Confining the equilibrium size of ³A₁ in two electrons on three charges 3/4 (isosceles triangle with apex angle 90°)

Two electrons move in the continuum around fixed point charges: X(1) and X(3) are each a distance R from X(2), at an angle of 90°. In atomic units Ĥ = h₁ + h₂ + 1/r₁₂ + C/R, with h = −∇²/2 − (3/4)/r_X(1) − (3/4)/r_X(2) − (3/4)/r_X(3). Here C/R is the centres' exact repulsion, so C is 2·(9/16)/1 + (9/16)/1.414 ≈ 1.523. The point group is C2v, with X(1) at (0, 0.71, −0.24)R, X(2) at (0, 0, 0.47)R and X(3) at (0, −0.71, −0.24)R. E(R) is the lowest level in ³A₁ (totally symmetric). Where is its minimum, with the shape held fixed?

Bounds are rounded outwards (lower ones down, upper ones up), C is rounded down in the bound for small R, and each chord's constant term comes from its rounded slope. Gaps and percentages come from the printed numbers, and the gaps are rounded up.

At each size, h is replaced by certified lower bounds on its levels, and 1/r₁₂ by the smaller (Q r₁₂ Q)⁻¹ on a set Q of orbital pairs. That is Bazley's lower bound on E, and it also gives a ρ below the next level. A normalized ψ of K correlated Gaussians gives the upper bound λ, with residual r = (Ĥ − λ)ψ. For a shift c that makes Ĥ + c positive, (Ĥ − E)(Ĥ − ρ)/(Ĥ + c) ≥ 0. This weighted form of Temple's inequality puts E within the gap μ(ρ + c)/(ρ − λ) of λ, for a certified μ ≥ ⟨r|(Ĥ + c)⁻¹|r⟩, rounded up far enough to cover the rounding of λ. An uncertified scan with a small basis locates the well and guides the choice of sizes. At R = 3.9, where ρ = −0.463 and c = 1.92:

K | λ | weighted gap
8 | −0.6124 | 0.0106·1.457/0.1494 ≤ 0.1034
16 | −0.6164 | 0.00287·1.457/0.1534 ≤ 0.0273
32 | −0.61762 | 0.000523·1.457/0.15462 ≤ 0.00493
64 | −0.617809 | 7.65×10⁻⁵·1.457/0.154809 ≤ 0.000720
128 | −0.6178368 | 9.91×10⁻⁶·1.457/0.1548368 ≤ 0.0000933
256 | −0.6178402 | 1.17×10⁻⁶·1.457/0.1548402 ≤ 0.0000111

The well's lowest upper bound is U = −0.6178402, at R = 3.9. Other sizes, each with its own c, can do with fewer Gaussians where they lie well above that:

R | Bazley | ρ | K | λ | weighted gap | best lower bound L | seconds
1 | −0.2510 | −0.227 | 8 | −0.233 | 0.0258·3.151/0.006 ≤ 13.550 | −0.2510 | 20
2.1 | −0.5820 | −0.492 | 32 | −0.5777 | 0.00102·1.793/0.0857 ≤ 0.0214 | −0.5820 | 20
2.85 | −0.6125 | −0.489 | 128 | −0.609587 | 1.54×10⁻⁵·1.567/0.120587 ≤ 0.000201 | −0.609788 | 33
3.3 | −0.6186 | −0.479 | 128 | −0.615648 | 1.21×10⁻⁵·1.49/0.136648 ≤ 0.000132 | −0.615780 | 34
3.57 | −0.6206 | −0.472 | 256 | −0.6172394 | 1.43×10⁻⁶·1.472/0.1452394 ≤ 0.0000145 | −0.6172539 | 79
3.72 | −0.6201 | −0.467 | 256 | −0.6176668 | 1.37×10⁻⁶·1.454/0.1506668 ≤ 0.0000133 | −0.6176801 | 82
3.8 | −0.6204 | −0.466 | 256 | −0.6177857 | 1.27×10⁻⁶·1.464/0.1517857 ≤ 0.0000123 | −0.6177980 | 81
3.84 | −0.6202 | −0.464 | 256 | −0.6178196 | 1.17×10⁻⁶·1.45/0.1538196 ≤ 0.0000111 | −0.6178307 | 81
3.9 | −0.6201 | −0.463 | 256 | −0.6178402 | 1.17×10⁻⁶·1.457/0.1548402 ≤ 0.0000111 | −0.6178513 | 83
3.97 | −0.6203 | −0.461 | 256 | −0.6178215 | 1.28×10⁻⁶·1.446/0.1568215 ≤ 0.0000119 | −0.6178334 | 80
4.01 | −0.6201 | −0.460 | 256 | −0.6177915 | 1.22×10⁻⁶·1.451/0.1577915 ≤ 0.0000113 | −0.6178028 | 79
4.09 | −0.6205 | −0.458 | 256 | −0.6176919 | 1.17×10⁻⁶·1.44/0.1596919 ≤ 0.0000106 | −0.6177025 | 69
4.25 | −0.6194 | −0.454 | 256 | −0.61735034 | 1.07×10⁻⁶·1.438/0.16335034 ≤ 0.00000942 | −0.61735976 | 80
4.55 | −0.6183 | −0.449 | 128 | −0.6162901 | 6.38×10⁻⁶·1.447/0.1672901 ≤ 0.0000552 | −0.6163453 | 37
5.1 | −0.6154 | −0.440 | 64 | −0.613395 | 4.06×10⁻⁵·1.452/0.173395 ≤ 0.000340 | −0.613735 | 26
6.2 | −0.6085 | −0.427 | 64 | −0.606321 | 2.45×10⁻⁵·1.478/0.179321 ≤ 0.000202 | −0.606523 | 24
8.5 | −0.5947 | −0.456 | 8 | −0.5919 | 0.00405·1.495/0.1359 ≤ 0.0446 | −0.5947 | 45
12.5 | −0.5836 | −0.425 | 8 | −0.5814 | 0.00370·1.584/0.1564 ≤ 0.0375 | −0.5836 | 43
19 | −0.5775 | −0.393 | 8 | −0.5742 | 0.00366·1.657/0.1812 ≤ 0.0335 | −0.5775 | 15
29 | −0.5717 | −0.387 | 8 | −0.5695 | 0.00366·1.691/0.1825 ≤ 0.0340 | −0.5717 | 30
45 | −0.5685 | −0.370 | 8 | −0.5663 | 0.00365·1.727/0.1963 ≤ 0.0322 | −0.5685 | 25
70 | −0.5665 | −0.359 | 8 | −0.5643 | 0.00365·1.75/0.2053 ≤ 0.0312 | −0.5665 | 10

Scaling lengths by R turns R²Ĥ into a kinetic energy plus R times a fixed potential, so R²E is concave and lies above its chords. Between sizes a and b, R²(E − U) is therefore at least its own chord less |U|(R − a)(b − R). Give each size with L > U the reach w = R√((L − U)/|U|), rounded down. By Cauchy–Schwarz, E stays above U between two sizes whose reaches add up to more than the step between them:

R | L − U | w | w + next w, against the step
1 | 0.3668402 | 0.77 | 1.275 > 1.1
2.1 | 0.0358402 | 0.505 | 0.83 > 0.75
2.85 | 0.0080522 | 0.325 | 0.515 > 0.45
3.3 | 0.0020602 | 0.19 | 0.299 > 0.27
3.57 | 0.0005863 | 0.109 | 0.1688 > 0.15
3.72 | 0.0001601 | 0.0598 | 0.0912 > 0.08
3.8 | 0.0000422 | 0.0314 | 0.0464 > 0.04
3.84 | 0.0000095 | 0.015 | —
3.9 | −0.0000111 | no reach | —
3.97 | 0.0000068 | 0.0131 | 0.0442 > 0.04
4.01 | 0.0000374 | 0.0311 | 0.0921 > 0.08
4.09 | 0.0001377 | 0.061 | 0.179 > 0.16
4.25 | 0.00048044 | 0.118 | 0.341 > 0.3
4.55 | 0.0014949 | 0.223 | 0.638 > 0.55
5.1 | 0.0041052 | 0.415 | 1.254 > 1.1
6.2 | 0.0113172 | 0.839 | 2.479 > 2.3
8.5 | 0.0231402 | 1.64 | 4.58 > 4
12.5 | 0.0342402 | 2.94 | 7.79 > 6.5
19 | 0.0403402 | 4.85 | 12.77 > 10
29 | 0.0461402 | 7.92 | 20.62 > 16
45 | 0.0493402 | 12.7 | 32.8 > 25
70 | 0.0513402 | 20.1 | —

For small R, uniting the centres and dropping the electrons' repulsion (1s 2s, charge 9/4) gives E ≥ −3.1640625 + 1.5227/R, which is at least −0.12 up to R = 0.5. Its reach there is 0.448, and 1.218 > 0.5 joins it to R = 1. For large R, the lowest level of h is above −0.3029 at R = 70 and never falls on stretching (Lieb and Simon), so from there on E ≥ −0.6058 > U. Over all R, then, E is lowest between R = 3.84 and 3.97 (±1.7%). The chords there, rounded down to R²E ≥ 9.2726857 − 4.7872318R and 9.5504737 − 4.8584595R, keep E above −0.617879 and −0.617892, so that minimum is in [−0.617892, −0.6178402]. The minimum is between 0.0553402 and 0.055392 below separated centres with one 1s electron on a charge 3/4 and one 1s electron on another charge 3/4 (−9/32 − 9/32 = −0.5625), a depth known to ±0.047%. Other ways of breaking up, or of changing shape, may lie lower. Bazley's bounds alone first exceed U at R = 2.85 and 5.1, going outwards.